Is Seidl's plan optimal for five particles with a Lorentzian repulsion?

On a continuous line, the unit cells from x = 0 to 9 have constant densities ρ = A 0.3, B 0.8, C 0.9, D 0.9, E 0.3, F 0.4, G 0.2, H 0.7, J 0.5. Pairs at distance d repel with w = 2.25/(d² + 2.25). V is the least mean repulsion of any plan, a joint distribution of the 5 positions with density ρ.

Bounds on V are rounded outwards (lower ones down, upper ones up), and percentages come from the printed numbers. Numbers after “at least” are rounded down, and those after “within” up, as is the constant κ.

With ∫xρ = 21.1 and ∫x²ρ ≈ 121.07, the mean d² of a pair is at most (1/2)(121.07 − 445.21/5) ≈ 16.0, which would need a fixed centre of mass. As w is falling and convex in d², V ≥ 1.232.

The running totals of ρ are 0.3, 1.1, 2, 2.9, 3.2, 3.6, 3.8, 4.5, 5. Seidl's plan puts particles where they reach t, t + 1, t + 2, t + 3 and t + 4, for t uniform in (0, 1), moving linearly through
t | positions | repulsion, at the unrounded positions
0 | 0, 1.88, 3, 4.33, 7.29 | 2.594
0.1 | 0.33, 2, 3.11, 4.67, 7.43 | 2.597
0.2 | 0.67, 2.11, 3.22, 5, 7.57 | 2.631
0.3 | 1, 2.22, 3.33, 5.25, 7.71 | 2.719
0.5 | 1.25, 2.44, 3.56, 5.75, 8 | 2.669
0.6 | 1.38, 2.56, 3.67, 6, 8.2 | 2.638
0.8 | 1.63, 2.78, 3.89, 7, 8.6 | 2.619
0.9 | 1.75, 2.89, 4, 7.14, 8.8 | 2.599
1 | 1.88, 3, 4.33, 7.29, 9 | 2.484
Integrating over t gives V ≤ 2.6293. The plan would be optimal if w were convex in d, but w is concave below d ≈ 0.866. The tangent at d = 1.5 stays under w down to 0, and using it on that stretch makes w convex and gives V ≥ 2.6054. The two differ because neighbours come within 1.12.

A plan on cell centres becomes a continuous one, with the same distances, when all particles slide together across their cells. This one gives V ≤ 2.779:
probability | cells | d | repulsion, rounded
0.1 | ABDEH | 1, 3, 4, 7, 2, 3, 6, 1, 4, 3 | 2.694
0.1 | ACDEH | 2, 3, 4, 7, 1, 2, 5, 1, 4, 3 | 2.878
0.1 | ACDFH | 2, 3, 5, 7, 1, 3, 5, 2, 4, 2 | 2.505
0.2 | BCDFH | 1, 2, 4, 6, 1, 3, 5, 2, 4, 2 | 3.053
0.1 | BCDFJ | 1, 2, 4, 7, 1, 3, 6, 2, 5, 3 | 2.813
0.2 | BCDGJ | 1, 2, 5, 7, 1, 4, 6, 3, 5, 2 | 2.696
0.1 | BCDHJ | 1, 2, 6, 7, 1, 5, 6, 4, 5, 1 | 2.887
0.1 | BCEHJ | 1, 3, 6, 7, 2, 5, 6, 3, 4, 1 | 2.512

For a lower bound, take any plan and round each coordinate up or down at random, independently and without bias, to a mesh of spacing h. That adds a variance of h²/6 on average, so if w″ ≤ κ the repulsion rises by at most κh²/6 for each pair, or 5κh²/3 in all. Here w″ peaks at d² = 2.25, and κ = 0.223 suffices. Whatever the plan, each cell's weight goes equally to its ends, giving node occupations m. So for any potential u on the nodes, the rounded plan costs at least the mesh bound, Σmu + min(repulsion − Σu), minimized over all their configurations. For h = 1, with an optimal u rounded:
x = 0, 1, 2, 3, 4, 5, 6, 7, 8, 9: m = 0.15, 0.55, 0.85, 0.9, 0.6, 0.35, 0.3, 0.45, 0.6, 0.25; u = 0.182, 0.725, 1.251, 1.354, 1.087, 0.714, 0.569, 0.641, 0.407, 0
Rounded down, Σmu is 4.3134 and the minimum is −1.6379, with particles at 1, 2, 3, 5 and 8.

Finer meshes, with upper bounds from sliding plans across cells of side h (the best of which stands for V in gap/V), give
h | nodes | mesh bound | 5κh²/3, rounded up | V ≥ | V ≤ | gap/V | time
1 | 10 | 2.675 | 0.372 | 2.303 | 2.779 | 18% | 0.03 s
1/2 | 19 | 2.638 | 0.093 | 2.545 | 2.674 | 4.9% | 0.07 s
1/4 | 37 | 2.631 | 0.024 | 2.607 | 2.640 | 1.3% | 0.9 s
1/8 | 73 | 2.6298 | 0.0059 | 2.6239 | 2.6314 | 0.29% | 19 s

The best of these bounds are 2.6239 ≤ V ≤ 2.6293, so Seidl's plan is within 0.21%, but not proved optimal. Changing the range in w = s/(d² + s), and taking the better of the mesh h = 1/8 and the bounds from Seidl's plan:
s | V ≥ | V ≤ | Seidl's plan | which is
0.25 | 0.5110 | 0.5111 | 0.5111 | optimal, as the tangent at d = 0.5 leaves w unchanged at all its distances
1 | 1.5637 | 1.5638 | 1.5638 | optimal, as the tangent at d = 1 leaves w unchanged at all its distances
6.25 | 4.35508 | 4.35876 | 4.36250 | too high by at least 0.085%
20.25 | 6.50262 | 6.50441 | 6.54285 | too high by at least 0.59%